A sum of squares for two coupled anharmonic coordinates

(a) A particle in two dimensions has H = −∇² + V with V = x⁴/2 + x²y² + 4y⁴ + x²y (ħ²/2m = 1). E₀ is its lowest energy. Enclose E₀ between a sum of squares and a Gaussian.
(b) As in (a), with V = x⁴/2 + x²y² + 4y⁴ + 2x²y.
(c) As in (a), with V = x⁴/2 + x²y² + 4y⁴ + 4x²y.

Bounds are rounded outwards (lower ones down, upper ones up). Gaps and percentages come from the rounded numbers as printed.

(a) For any real vector field W, H = ΣAᵢ†Aᵢ + U with Aᵢ = ∂ᵢ + Wᵢ and U = V + div W − |W|². So E₀ ≥ min U.

W = (x, y) has div W = 2 and |W|² = x² + y², so
  U = x⁴/2 + x²y² + 4y⁴ + x²y − x² − y² + 2
    = (1/2)(x² + y²/4 + y/4 − 5/4)² + (127/32)(y² − y/127 − 19/127)² + (3/4)(xy + x/2)² + x²/16 + (119/254)(y + 11/34)² + 147/136
and E₀ ≥ 147/136 > 1.08.

W = (x/2, 3y/2) has div W = 2 and |W|² = x²/4 + 9y²/4, so
  U = x⁴/2 + x²y² + 4y⁴ + x²y − x²/4 − 9y²/4 + 2
    = (1/2)(x² + y²/2 − 3/4)² + (31/8)(y² − 15/62)² + (1/2)(xy + x)² + 185/124
and E₀ ≥ 185/124 > 1.49.

W = (x, 8y/5 + 1/5) has div W = 13/5 and |W|² = x² + 64y²/25 + 16y/25 + 1/25, so
  U = x⁴/2 + x²y² + 4y⁴ + x²y − x² − 64y²/25 − 16y/25 + 64/25
    = (1/2)(x² + y² + y − 1)² + (7/2)(y² − y/7 − 54/175)² + (1/35)(y + 9/10)² + 4259/2500
and E₀ ≥ 4259/2500 > 1.70.

W = (5x/6, x²/3 + 5y/3) has div W = 5/2 and |W|² = x⁴/9 + 10x²y/9 + 25x²/36 + 25y²/9, so
  U = 7x⁴/18 + x²y² + 4y⁴ − x²y/9 − 25x²/36 − 25y²/9 + 5/2
    = (7/18)(x² + 15y²/14 − y/7 − 25/28)² + (199/56)(y² + 10y/597 − 1109/3582)² + x²y²/6 + (565/3582)(y − 67/339)² + 67483/36612
and E₀ ≥ 67483/36612 > 1.84.

Upper bound. Let ψ² be Gaussian with variances (α, β) and mean (0, y₀), so that its kinetic energy is 1/(4α) + 1/(4β). Here ⟨V⟩ = 3α²/2 + y₀²α + αβ + 4y₀⁴ + 24y₀²β + 12β² + y₀α. With α = 2/5, β = 1/5 and y₀ = 0, E₀ ≤ (5/8 + 5/4) + (6/25 + 2/25 + 12/25) = 107/40 < 2.68.

So 1.84 ≤ E₀ ≤ 2.68, a gap of 32% of the zero-point energy (2.61). Numerically (uncertified) E₀ ≈ 2.607. On the same scale the lower bounds 1.08, 1.49, 1.70 and 1.84 miss it by 59%, 43%, 35% and 29%, and the upper by 2.8%.

(b) W = (x/2, y/2) has div W = 1 and |W|² = x²/4 + y²/4, so
  U = x⁴/2 + x²y² + 4y⁴ + 2x²y − x²/4 − y²/4 + 1
    = (1/2)(x² − y² − 3/4)² + (7/2)(y² − 3/14)² + 2(xy + x/2)² + y²/2 + 125/224
and E₀ ≥ 125/224 > 0.55.

W = (x/2, 3y/2) has div W = 2 and |W|² = x²/4 + 9y²/4, so
  U = x⁴/2 + x²y² + 4y⁴ + 2x²y − x²/4 − 9y²/4 + 2
    = (1/2)(x² − y² − 3/4)² + (7/2)(y² − 3/7)² + 2(xy + x/2)² + 241/224
and E₀ ≥ 241/224 > 1.07.

W = (2x/3, 5y/3 + 1/6) has div W = 7/3 and |W|² = 4x²/9 + 25y²/9 + 5y/9 + 1/36, so
  U = x⁴/2 + x²y² + 4y⁴ + 2x²y − 4x²/9 − 25y²/9 − 5y/9 + 83/36
    = (1/2)(x² − y²/3 + 2y/3 − 7/9)² + (71/18)(y² + 2y/71 − 91/213)² + (4/3)(xy + x/2)² + (23/213)(y + 37/138)² + 88/69
and E₀ ≥ 88/69 > 1.27.

W = (5x/6, x²/2 + 11y/6) has div W = 8/3 and |W|² = x⁴/4 + 11x²y/6 + 25x²/36 + 121y²/36, so
  U = x⁴/4 + x²y² + 4y⁴ + x²y/6 − 25x²/36 − 121y²/36 + 8/3
    = (1/4)(x² + 5y²/3 + y/3 − 25/18)² + (119/36)(y² − 5y/119 − 128/357)² + x²y²/6 + (95/714)(y + 113/228)² + 9449/5472
and E₀ ≥ 9449/5472 > 1.72.

Upper bound. Here ⟨V⟩ = 3α²/2 + y₀²α + αβ + 4y₀⁴ + 24y₀²β + 12β² + 2y₀α. With α = 2/5, β = 1/5 and y₀ = 0, E₀ ≤ (5/8 + 5/4) + (6/25 + 2/25 + 12/25) = 107/40 < 2.68.

So 1.72 ≤ E₀ ≤ 2.68, a gap of 36% of the zero-point energy (2.67). Numerically (uncertified) E₀ ≈ 2.559. On the same scale the lower bounds 0.55, 1.07, 1.27 and 1.72 miss it by 75%, 56%, 48% and 31%, and the upper by 4.5%.

(c) W = (0, y) has div W = 1 and |W|² = y², so
  U = x⁴/2 + x²y² + 4y⁴ + 4x²y − y² + 1
    = (1/2)(x² − 5y²/4 + 3y/4 − 5/4)² + (103/32)(y² + 15y/103 − 57/103)² + (9/4)(xy + 13x/18)² + 11x²/144 + (67/103)(y + 75/67)² − 106/67
and E₀ ≥ −106/67 > −1.59.

W = (x/4, 3y/2 + 1/2) has div W = 7/4 and |W|² = x²/16 + 9y²/4 + 3y/2 + 1/4, so
  U = x⁴/2 + x²y² + 4y⁴ + 4x²y − x²/16 − 9y²/4 − 3y/2 + 3/2
    = (1/2)(x² − 3y²/4 + 5y/4 − 19/16)² + (119/32)(y² + 15y/119 − 265/476)² + (7/4)(xy + 11x/14)² + 5x²/112 + (19/119)(y + 241/152)² − 923/1216
and E₀ ≥ −923/1216 > −0.76.

W = (x/3, 2x²/3 + 7y/3) has div W = 8/3 and |W|² = 4x⁴/9 + 28x²y/9 + x²/9 + 49y²/9, so
  U = x⁴/18 + x²y² + 4y⁴ + 8x²y/9 − x²/9 − 49y²/9 + 8/3
    = (1/18)(x² + 27y²/5 + 4y/5 − 23/5)² + (119/50)(y² − 12y/119 − 649/1071)² + (2/5)(xy + x)² + (751/5355)(y + 316/751)² + 36032/60831
and E₀ ≥ 36032/60831 > 0.59.

Upper bound. Here ⟨V⟩ = 3α²/2 + y₀²α + αβ + 4y₀⁴ + 24y₀²β + 12β² + 4y₀α. With α = 1/2, β = 1/4 and y₀ = −1/8, E₀ ≤ (1/2 + 1) + (3/8 + 17/128 + 865/1024 − 1/4) = 2665/1024 < 2.61.

So 0.59 ≤ E₀ ≤ 2.61, a gap of 51% of the zero-point energy (4.00). Numerically (uncertified) E₀ ≈ 2.283. On the same scale the lower bounds −1.59, −0.76 and 0.59 miss it by 97%, 76% and 42%, and the upper by 8.2%.